Weighted Anderson clusters for the spin-½ Heisenberg four-leg tube

Each cell n ∈ ℤ has spins aₙ, bₙ, cₙ and dₙ of length ½ (ħ = 1), and

H = Σₙ [aₙ·aₙ₊₁ + bₙ·bₙ₊₁ + cₙ·cₙ₊₁ + dₙ·dₙ₊₁ + 0.5 (aₙ·bₙ + aₙ·cₙ + bₙ·dₙ + cₙ·dₙ)].

Bound the ground-state energy per cell, e, by sharing each coupling among its copies in a finite cluster, equally and then optimally.

Gaps and percentage ranges come from the printed, rounded bounds, and the ranges are rounded outwards (lower ends down, upper ends up).

If the translates of K add up to H, then e is at least K's lowest level. All bounds are verified and rounded outwards. On the consecutive sites a₁, b₁, c₁, d₁, a₂, b₂, c₂, d₂ (written a₁…d₂), equal shares give

K = a₁·a₂ + b₁·b₂ + c₁·c₂ + d₁·d₂ + (1/4) (a₁·b₁ + a₂·b₂ + a₁·c₁ + a₂·c₂ + b₁·d₁ + b₂·d₂ + c₁·d₁ + c₂·d₂).

The sectors of K begin at −3.1065 for total spin 0 (14 multiplets), −2.319 for 1 (28), −1.312 for 2 (20), 0 for 3 (7) and 1.5 for 4 (1). So e ≥ −3.107.

On a₁…b₃, equal shares give

K = (1/2) (a₁·a₂ + a₂·a₃ + b₁·b₂ + b₂·b₃) + c₁·c₂ + d₁·d₂ + (1/6) (a₁·b₁ + a₂·b₂ + a₃·b₃) + (1/4) (a₁·c₁ + a₂·c₂ + b₁·d₁ + b₂·d₂ + c₁·d₁ + c₂·d₂).

The lowest sectors of K begin at −2.737 for total spin 0 (42 multiplets), −2.576 for 1 (90), −1.909 for 2 (75) and −1.038 for 3 (35). So e ≥ −2.737.

The lowest multiplet has ⟨a₁·a₂⟩ = −0.485 and ⟨a₂·a₃⟩ = −0.476; ⟨b₁·b₂⟩ = −0.485 and ⟨b₂·b₃⟩ = −0.476; ⟨a₁·b₁⟩ = −0.38, ⟨a₂·b₂⟩ = −0.17 and ⟨a₃·b₃⟩ = −0.42; ⟨a₁·c₁⟩ = −0.152 and ⟨a₂·c₂⟩ = −0.129; ⟨b₁·d₁⟩ = −0.152 and ⟨b₂·d₂⟩ = −0.129; ⟨c₁·d₁⟩ = −0.121 and ⟨c₂·d₂⟩ = −0.124. To first order, moving part of a positive coupling to a copy with a higher mean raises the level, though the joint optimum need not follow this for every copy. Optimizing and rounding gives

K = 0.5 a₁·a₂ + 0.5 a₂·a₃ + 0.5 b₁·b₂ + 0.5 b₂·b₃ + c₁·c₂ + d₁·d₂ − 0.1 a₁·b₁ + 0.7 a₂·b₂ − 0.1 a₃·b₃ + 0.1 a₁·c₁ + 0.4 a₂·c₂ + 0.1 b₁·d₁ + 0.4 b₂·d₂ + 0.2 c₁·d₁ + 0.3 c₂·d₂.

The lowest sectors of K begin at −2.660 for total spin 0, −2.658 for 1, −2.279 for 2 and −1.395 for 3. So e ≥ −2.660.

Matrix-product states of bond dimension χ give e ≤ −1.656 (χ = 2), −1.872 (χ = 4), −2.015 (χ = 8), −2.073 (χ = 16), −2.088 (χ = 32) and −2.093 (χ = 48). For 10 of the 24 clusters tried, picked by their results, the table has the lower bound with equal shares, that level's total spin, and the bound with optimized shares. A gap is the distance to −2.093 as a fraction of |e| ≈ 2.093.

cluster | spins | states | equal shares | total spin | gap | optimized | gap | time
a₁…d₂ | 8 | 256 | −3.107 | 0 | 48% | −3.107 | 48% | 0.01 s
a₁…a₃ | 9 | 512 | −2.868 | ½ | 37% | −2.866 | 37% | 0.04 s
b₁…c₃ | 10 | 1024 | −2.645 | 1 | 26% | −2.637 | 26% | 0.04 s
a₁…c₃ | 11 | 2048 | −2.534 | ½ | 21% | −2.455 | 17% | 0.1 s
a₁…d₃ | 12 | 4096 | −2.425 | 0 | 16% | −2.276 | 8.7% | 0.5 s
b₁…a₄ | 12 | 4096 | −2.350 | 1 | 12% | −2.287 | 9.3% | 0.3 s
c₁…b₄ | 12 | 4096 | −2.401 | 0 | 15% | −2.303 | 10% | 0.3 s
d₁…c₄ | 12 | 4096 | −2.350 | 1 | 12% | −2.287 | 9.3% | 0.3 s
d₁…d₄ | 13 | 8192 | −2.37101 | ½ | 13% | −2.262 | 8.1% | 0.6 s
d₁…a₅ | 14 | 16384 | −2.328 | 1 | 11% | −2.245 | 7.3% | 2 s

So −2.245 ≤ e ≤ −2.093. The lower bound comes from the row d₁…a₅, whose shares are listed below. Optimized, a₁…d₃ already beats the −2.328 of 14 spins with equal shares. On a₁…c₃ optimizing gains 0.079. With the rest kept equal, reweighting aₙ·aₙ₊₁, bₙ·bₙ₊₁ and cₙ·cₙ₊₁ alone recovers under 0.1% of the unrounded gain; aₙ·bₙ, aₙ·cₙ, bₙ·dₙ and cₙ·dₙ alone, over 99.9%.

On d₁…a₅, the rounded shares below, listed from left to right, prove e ≥ −2.245. At the optimum, some state of the lowest level gives all copies of a term one mean. The means are uncertified.

term | copies' means at equal shares | new shares | common mean at the optimum | trial state
aₙ·aₙ₊₁ | −0.52, −0.32, −0.55 | 0.33, 0.49, 0.18 | −0.437 | −0.392
bₙ·bₙ₊₁ | −0.47, −0.47 | 0.5, 0.5 | −0.449 | −0.392
cₙ·cₙ₊₁ | −0.47, −0.47 | 0.5, 0.5 | −0.449 | −0.392
dₙ·dₙ₊₁ | −0.55, −0.32, −0.52 | 0.18, 0.49, 0.33 | −0.437 | −0.392
aₙ·bₙ | −0.28, −0.19, −0.22 | −0.02, 0.45, 0.07 | −0.237 | −0.263
aₙ·cₙ | −0.28, −0.19, −0.22 | −0.02, 0.45, 0.07 | −0.237 | −0.263
bₙ·dₙ | −0.22, −0.19, −0.28 | 0.07, 0.45, −0.02 | −0.237 | −0.263
cₙ·dₙ | −0.22, −0.19, −0.28 | 0.07, 0.45, −0.02 | −0.237 | −0.263

The classical energy is −1.5, so fluctuations deepen it by 39.5 to 49.7%. Linear spin-wave theory gives −2.0395, above [−2.245, −2.093].